The transverse-field Ising model on a strip of 11 edge-sharing triangles, at Γ = 0.5

With Pauli matrices on 13 sites, H = C − Γ Σ Xᵢ and C = Σ J ZᵢZⱼ over 23 bonds:
J = −1 on the path 1–2–…–13, 1–3, 2–4, 3–5, 4–6, 5–7, 6–8, 7–9, 8–10, 9–11, 10–12, 11–13
Bound the lowest energy E₀.

Bounds are rounded outwards (lower ones down, upper ones up), and the values g(b) are rounded down before they are summed. Errors come from the printed bounds.

C is least, −23, in 2 configurations, such as all up. So −23 − 13×0.5 = −29.5 ≤ E₀ ≤ −23. Give each site half of its bonds' energy, of size at most ½Σ|J|. Xᵢ anticommutes with that, so E₀ ≥ −2×√(0.5² + 1²) − 2×√(0.5² + 1.5²) − 9×√(0.5² + 2²) ≥ −23.953.

No off-diagonal element is positive, so E₀ ≥ min Hψ/ψ over configurations, for any ψ > 0 (Barta). Take ψ = r^(C/2) with r = 0.52. If flipping site i raises C by 2bᵢ, then Hψ/ψ = Σ g(bᵢ) with g(b) = −b/2 − 0.5×0.52ᵇ, which is at least −2.037 at b = 4, −1.571 at 3, −1.136 at 2, −0.76 at 1, −0.5 at 0, −0.462 at −1, −0.85 at −2, −2.056 at −3, −4.839 at −4. The worst configuration at each value of C:
C | configurations | down spins of the worst | Hψ/ψ
−23 | 2 | {} | 9g(4) + 2g(3) + 2g(2) ≥ −23.747
−19 | 4 | {1} | 8g(4) + g(3) + 2g(2) + g(1) + g(−2) ≥ −21.749
−17 | 24 | {2} | 7g(4) + g(3) + 3g(2) + g(0) + g(−3) ≥ −21.794
−15 | 24 | {3} | 6g(4) + g(3) + 3g(2) + g(1) + g(0) + g(−4) ≥ −23.3
−13 | 60 | {1,12} | 6g(4) + 3g(2) + g(1) + g(0) + g(−2) + g(−3) ≥ −19.796
−11 | 160 | {1,4} | 5g(4) + g(3) + 3g(2) + g(0) + g(−1) + g(−2) + g(−4) ≥ −21.815
−9 | 236 | {2,5} | 4g(4) + g(3) + 3g(2) + 3g(0) + g(−3) + g(−4) ≥ −21.522
−7 | 400 | {3,6} | 3g(4) + g(3) + 3g(2) + g(1) + 3g(0) + 2g(−4) ≥ −23.028
−5 | 680 | {1,4,12} | 3g(4) + 4g(2) + 2g(0) + g(−1) + g(−2) + g(−3) + g(−4) ≥ −19.862
−3 | 932 | {1,4,7} | 2g(4) + g(3) + 3g(2) + 3g(0) + g(−1) + g(−2) + 2g(−4) ≥ −21.543
−1 | 1200 | {2,5,8} | g(4) + g(3) + 3g(2) + 5g(0) + g(−3) + 2g(−4) ≥ −21.25
1 | 1408 | {3,6,9} | g(3) + 3g(2) + g(1) + 5g(0) + 3g(−4) ≥ −22.756
3 | 1356 | {1,4,7,12} | 4g(2) + 4g(0) + g(−1) + g(−2) + g(−3) + 2g(−4) ≥ −19.59
5 | 1016 | {1,4,7,10} | 2g(2) + g(1) + 5g(0) + g(−1) + g(−2) + 3g(−4) ≥ −21.361
7 | 524 | {2,5,8,11} | g(1) + 8g(0) + g(−3) + 3g(−4) ≥ −21.333
9 | 150 | {2,3,5,6,8,9,11,12} | 6g(0) + 2g(−1) + 2g(−2) + 3g(−4) ≥ −20.141
11 | 16 | {1,4,5,8,11,12} | 2g(0) + 2g(−1) + 8g(−2) + g(−4) ≥ −13.563
So Barta's bound is E₀ ≥ −23.747.

The eigenvector certifies −23.48998 ≤ E₀ ≤ −23.48997. It has mean X ≈ 0.15, and weight ≈ 0.92 on the 2 minima of C. Optimized Barta and Rayleigh bounds, with sizes counted after symmetry, and errors from that upper end relative to the 0.48997 that it gains below −23:
  log ψ ∝ C (1 parameter): −23.715 (46%) and −23.228 (53%)
  a weight per bond (12 parameters): −23.559 (14%) and −23.332 (32%)
  + ZᵢZⱼ at distance 2 (22 parameters, 0.1 s): −23.517 (5.5%) and −23.449 (8.4%)
  + all ZᵢZⱼ (42 parameters, 0.1 s): −23.505 (3.1%) and −23.4829 (1.4%)
  + any function of each bᵢ (53 parameters, 1 s): −23.4920 (0.41%) and −23.4880 (0.40%)
Minimizing ⟨H⟩ subject only to ⟨O†O⟩ ≥ 0 needs no enumeration. It gives −23.569 (16%; 133 moments) with O spanned by 1 and single Paulis, −23.569 (16%; 355 moments) with bond ZZ too and −23.49044 (0.096%; 2784 moments, 7 s) with all bond strings.

The two simple lower bounds at other fields, each retuned:
Γ | anticommutation ≥ | r | Barta ≥ | E₀ ≤
0.25 | −23.25 | 0.43 | −23.21 | −23.12
1 | −26.56 | 0.626 | −25.66 | −24.96
3 | −45.49 | 0.8326 | −43.60 | −41.65
10 | −132.11 | 0.9493 | −131.23 | −130.62